Barta bounds for the 2sσ level of NeH¹⁰⁺ at R = 1.2

An electron in ℝ³ has H = −½Δ − 10/r_A − 1/r_B in atomic units, with A and B fixed 1.2 apart. With ξ = (r_A+r_B)/1.2 and η = (r_B−r_A)/1.2, 2sσ is f(ξ)g(η), where f has one node and g has no node. We enclose its energy E without any integral.

Bounds are rounded outwards (lower ones down, upper ones up). Gaps come from the printed bounds.

For E = −(25/18)p², 2r_Ar_B(H−E) acts on fg as the sum of
X = −(ξ²−1)∂² − 2ξ∂ + p²(ξ²−1) − 13.2ξ and Y = −(1−η²)∂² + 2η∂ + p²(1−η²) − 10.8η.
X's second eigenvalue α and Y's lowest β grow with p and cancel at 2sσ, so α + β ≥ 0 at some p proves E ≥ −(25/18)p². Barta's inequality, applied between the nodes, keeps them within the ranges of Xf/f and Yg/g for trial functions with the right numbers of nodes. These ratios have poles unless Xf and Yg vanish at the nodes.

From below, take p = 3.08, t = (ξ−1)/(ξ+1) in [0,1), and f = (ξ+1)^(1.143) e^(−3.08ξ)h(t). Then Xf/f has the term (6.16×2.143 − 13.2)ξ ≥ 0.00088, and the rest is −8.1839 − 1.3064t − [t(1−t)²h″ + (1 − 12.034t − 1.286t²)h′]/h. Put h = (t−0.0824)exp(∫v dt) with v ≈ 0.0024, which makes Xf vanish at 0.0824. That makes the rest
3.9496 + 0.0177t − 0.0017t² − (6×10⁻⁶)t³,
which runs from 3.9496 at t = 0 to 3.9656 at 1. Adding the ξ term's 0.00088, α ≥ 3.950.
Put g = exp(∫v dη) with v = 3.603 − 0.173η. Then Yg/g = 9.4864 − 10.8η − 9.4864η² − (1−η²)(12.8086 − 1.2466η + 0.0299η²) + 2η(3.603 − 0.173η)
= −3.3222 − 2.3474η + 2.9463η² − 1.2466η³ + 0.0299η⁴,
whose turning and end values are 3.2480 at η = −1, −3.9422 at 0.72, −3.9374 at 0.92 and −3.9400 at 1. So β ≥ −3.943, α + β ≥ 0.007, and E ≥ −(25/18)(3.08)² ≥ −13.176. Here and below, coefficients are shown rounded, but each step and value uses the exact ones.

From above, take p = 3, and f = (ξ+1)^(1.2) e^(−3ξ)h(t). Then Xf/f has the term (6×2.2 − 13.2)ξ = 0, and the rest is −8.4 − 1.44t − [t(1−t)²h″ + (1 − 11.6t − 1.4t²)h′]/h. Put h = (t−0.085)exp(∫v dt) with v ≈ −0.027, which makes Xf vanish at 0.085. That makes the rest
3.392 − 0.462t + 0.018t² − 0.0007t³,
which runs from 3.392 at t = 0 to 2.947 at 1. So α ≤ 3.40.
Put g = exp(∫v dη) with v = 5.31 − 1.91η. Then Yg/g = 9 − 10.8η − 9η² − (1−η²)(26.286 − 20.284η + 3.648η²) + 2η(5.31 − 1.91η)
= −17.286 + 20.104η + 9.818η² − 20.284η³ + 3.648η⁴,
whose turning and end values are −3.640 at η = −1, −22.382 at −0.42, −3.626 at 0.88 and −4.000 at 1. So β ≤ −3.62, α + β ≤ −0.22, and E ≤ −(25/18)(3)² ≤ −12.50.

At p = 3.08, α's floor 3.950 becomes −8.28 with the node 0.0824 at 0.0724 and 1.83 with the node 0.0824 at 0.0924. At p = 3.08, β's floor −3.943 becomes −11.15 without the coefficient 3.603 and −4.42 without the coefficient −0.173. Without (ξ+1)^(1.143), Xf/f would fall like −7.04ξ and give no bound.

Tuning p, the nodes and the polynomials in the two exponents, of the listed degrees in t and η, gives these bounds on E. It starts from a fit to the finite-difference results below. The slack is how far the floors lie under α and β at the true p.
degrees | lower | upper | gap/(−E) | slack under α, β | time
1, 0 | −22.2 | −3.3 | 144% | 0.0001, 7 | 0.1 s
1, 1 | −13.3 | −9.4 | 30% | 0.0001, 0.05 | 80 ms
2, 2 | −13.17 | −12.78 | 3.0% | 1×10⁻⁶, 0.007 | 0.1 s
2, 3 | −13.160 | −13.108 | 0.40% | 1×10⁻⁶, 0.001 | 0.1 s
3, 4 | −13.1585 | −13.1511 | 0.056% | <10⁻⁶, 0.0002 | 0.2 s
4, 6 | −13.15824 | −13.15779 | 0.0034% | <10⁻⁶, 0.0001 | 0.2 s
5, 8 | −13.158167 | −13.158130 | 0.00028% | <10⁻⁶, 9×10⁻⁶ | 0.2 s

Finite differences, uncertified, give E ≈ −13.1582 and α = −β ≈ 3.938, with f vanishing at t ≈ 0.082. At degree 2, the best Yg/g touches its floor at 0.73 (weight 0.54) and 1.00 (weight 0.46), the weights being the Lagrange multipliers of the search for the highest floor. As a distribution these have ⟨η⟩ = 0.85 and ⟨η²⟩ = 0.75, against the true 0.86 and 0.75.